Exactly solvable pieces for the spin-3/2 Heisenberg model on a bond-depleted square-octagon lattice, J = (−1, 1, 1/3, 1/4)

Spins 3/2 sit on an infinite square-octagon lattice with 1/12 of its bonds removed. Its 2D cell has eight sites (A1, A2, B1, B2, C1, C2, D1, D2), and B2(−1,0) is B2 shifted by (−1,0) cells. Each cell's eleven bonds form four symmetry classes:
class 1, J₁ = −1: A1–B1, A1–B2, A2–B1, A2–B2 (making squares)
class 2, J₂ = 1: C1–D1, C1–D2, C2–D1, C2–D2 (making squares)
class 3, J₃ = 1/3: B1–B2(−1,0) (making dimers)
class 4, J₄ = 1/4: A1–C1, A2–C2(0,1) (making dimers)
H = Σ J Sᵢ·Sⱼ counts each bond once, with ħ = 1. Bound the ground-state energy per site, e.

Decimal bounds are rounded outwards (lower ones down, upper ones up). Gaps and percentages come from the printed numbers.

Let cₖ be the mean of ⟨S·S⟩ over class k. The classes have 1/2, 1/2, 1/8 and 1/4 bonds per site, so e = −(1/2)c₁ + (1/2)c₂ + (1/24)c₃ + (1/16)c₄. An operator inequality on a small piece, averaged over its symmetry copies, constrains c₁, c₂, c₃ and c₄ in any state. Minimizing e under such constraints gives a lower bound. A piece's sites are numbered as listed, and a sum of spins shares its letter with its quantum number.

Single bonds allow −15/4 ≤ c₁, c₂, c₃, c₄ ≤ 9/4, so e ≥ −217/64, with the optimum c = (9/4, −15/4, −15/4, −15/4).

Stars.
(a) On the two-arm star {C1, D1, D2}, K = S₂+S₃ and T = S₁+K give S₁·K = (1/2)T(T+1) − (1/2)K(K+1) − 15/8, with minimum −6 at (K, T) = (3, 3/2) (next −9/2 at (2, 1/2), then −7/2 at (3, 5/2)). Its two bonds of class 2 give 2c₂ ≥ −6, which the last optimum's −15/2 violates.
(b) On the three-arm star {C1, A1, D1, D2}, K = S₂+S₃+S₄ and T = S₁+K give S₁·K = (1/2)T(T+1) − (1/2)K(K+1) − 15/8, with minimum −33/4 at (K, T) = (9/2, 3) (next −27/4 at (7/2, 2), then −21/4 at (5/2, 1)). Its bonds 1–3, 1–4 (class 2) and 1–2 (class 4) give 2c₂ + c₄ ≥ −33/4, which the last optimum's −45/4 violates.
By c₁ ≤ 9/4, c₃ ≥ −15/4, (a) and (b), e = (1/2)(−c₁) + (1/24)c₃ + (3/16)(2c₂) + (1/16)(2c₂ + c₄) ≥ −9/8 − 5/32 − 9/8 − 33/64 = −187/64, now at c = (9/4, −3, −15/4, −9/4).

Complete multipartite pieces.
(c) On the square {C1, C2, D1, D2} (opposite corners first), K = S₁+S₂, L = S₃+S₄ and T = K+L give K·L = (1/2)T(T+1) − (1/2)L(L+1) − (1/2)K(K+1), with minimum −12 at (K, L, T) = (3, 3, 0) (next −11 at (3, 3, 1)). Its four bonds of class 2 give 4c₂ ≥ −12, which the last optimum's −12 just meets.
They gain nothing, as c = (9/4, −3, −15/4, −9/4) still satisfies both inequalities kept for these pieces. The other is 4c₁ ≥ −12, from equal weights on the square {A1, A2, B1, B2} (opposite corners first).

Trial states give upper bounds.
Put C1 and C2 down and A1, A2, B1, B2, D1 and D2 up, reversing with each step along the first axis. Then 0 of 4, 4 of 4, 1 of 1 and 2 of 2 bonds are antiparallel, so c = (9/4, −9/4, −9/4, −9/4) and e ≤ −159/64 < −2.4843.
On each antiparallel bond of class 2, with i up and j down, now apply exp(−2iθ SˣᵢSʸⱼ), and write s = sin θ, u = cos θ. These gates commute, and a partner of spin S shortens a site's mean spin by u^(2S). Summing 2S over a site's partners gives m = 0 (A1, A2, B1, B2) and 6 (C1, C2, D1, D2). With g = uᵐ⁻¹, a gated bond's ⟨S·S⟩ is multiplied by gᵢgⱼ + s(gᵢ + gⱼ), and any other's by u^(2S) for each partner that its ends don't share:
  c₁ = 9/4
  c₂ = −(9/4)u¹⁰ − (9/2)su⁵
  c₃ = −9/4
  c₄ = −(9/4)u⁶
At s = 0.17, c ≈ (2.25, −2.6541, −2.25, −2.0605) and e ≤ −2.6745.
Or isolate the square {A1, A2, B1, B2} and the square {C1, C2, D1, D2}, repeated in every cell. Rotation-averaged ground states make all other bonds vanish. On {A1, A2, B1, B2}, K = S₁+S₂, L = S₃+S₄ and T = K+L give −K·L = −(1/2)T(T+1) + (1/2)L(L+1) + (1/2)K(K+1), with minimum −9 at (K, L, T) = (3, 3, 6). On {C1, C2, D1, D2}, the levels are those of (c). So e ≤ (−9 − 12)/8 = −21/8 = −2.625.

Each row keeps the pieces above it, except in the last column. Gaps run from the exact fractions above to the −2.6745 of the gated state, relative to its magnitude.
pieces added | inequalities kept for these pieces (the strongest for each left side) | e ≥ | gap | e ≥ from these and single bonds
single bonds | 8 | −3.3907 | 27% | −3.3907
stars | 8 | −2.9219 | 9.2% | −2.9219
complete multipartite pieces | 2 | −2.9219 | 9.2% | −3.0157
The last column also rests on:
  for complete multipartite pieces, e = (1/2)(−c₁) + (1/24)c₃ + (1/16)c₄ + (1/8)(4c₂) ≥ −9/8 − 5/32 − 15/64 − 3/2 = −193/64
Of the inequalities kept in all rows together, six aren't printed above, as no bound in the table needs them.

So −2.9219 ≤ e ≤ −2.6745. The gated state leaves slack 0 in c₁ ≤ 9/4, 1.5000 in c₃ ≥ −15/4, 0.6918 in (a) and 0.8813 in (b). Multiplied by 1/2, 1/24, 3/16 and 1/16, that is 0%, 25.3%, 52.4% and 22.3% of the gap of 0.2474. With e ≤ −2.6745, single bonds and the lettered inequalities force c₁ ≥ 1.755; −3.000 ≤ c₂ ≤ −2.340; c₃ ≤ 2.187; −3.570 ≤ c₄ ≤ 1.708. Separable pairs have c₂ ≥ −9/4, so there are entangled bonds in class 2.

Varying J₄ alone needs no new inequality. The bound is then a broken line:
J₄ | optimal c | e ≥
0 to 1 | (9/4, −3, −15/4, −9/4) | −89/32 − (9/16)J₄
1 to 2 | (9/4, −9/4, −15/4, −15/4) | −77/32 − (15/16)J₄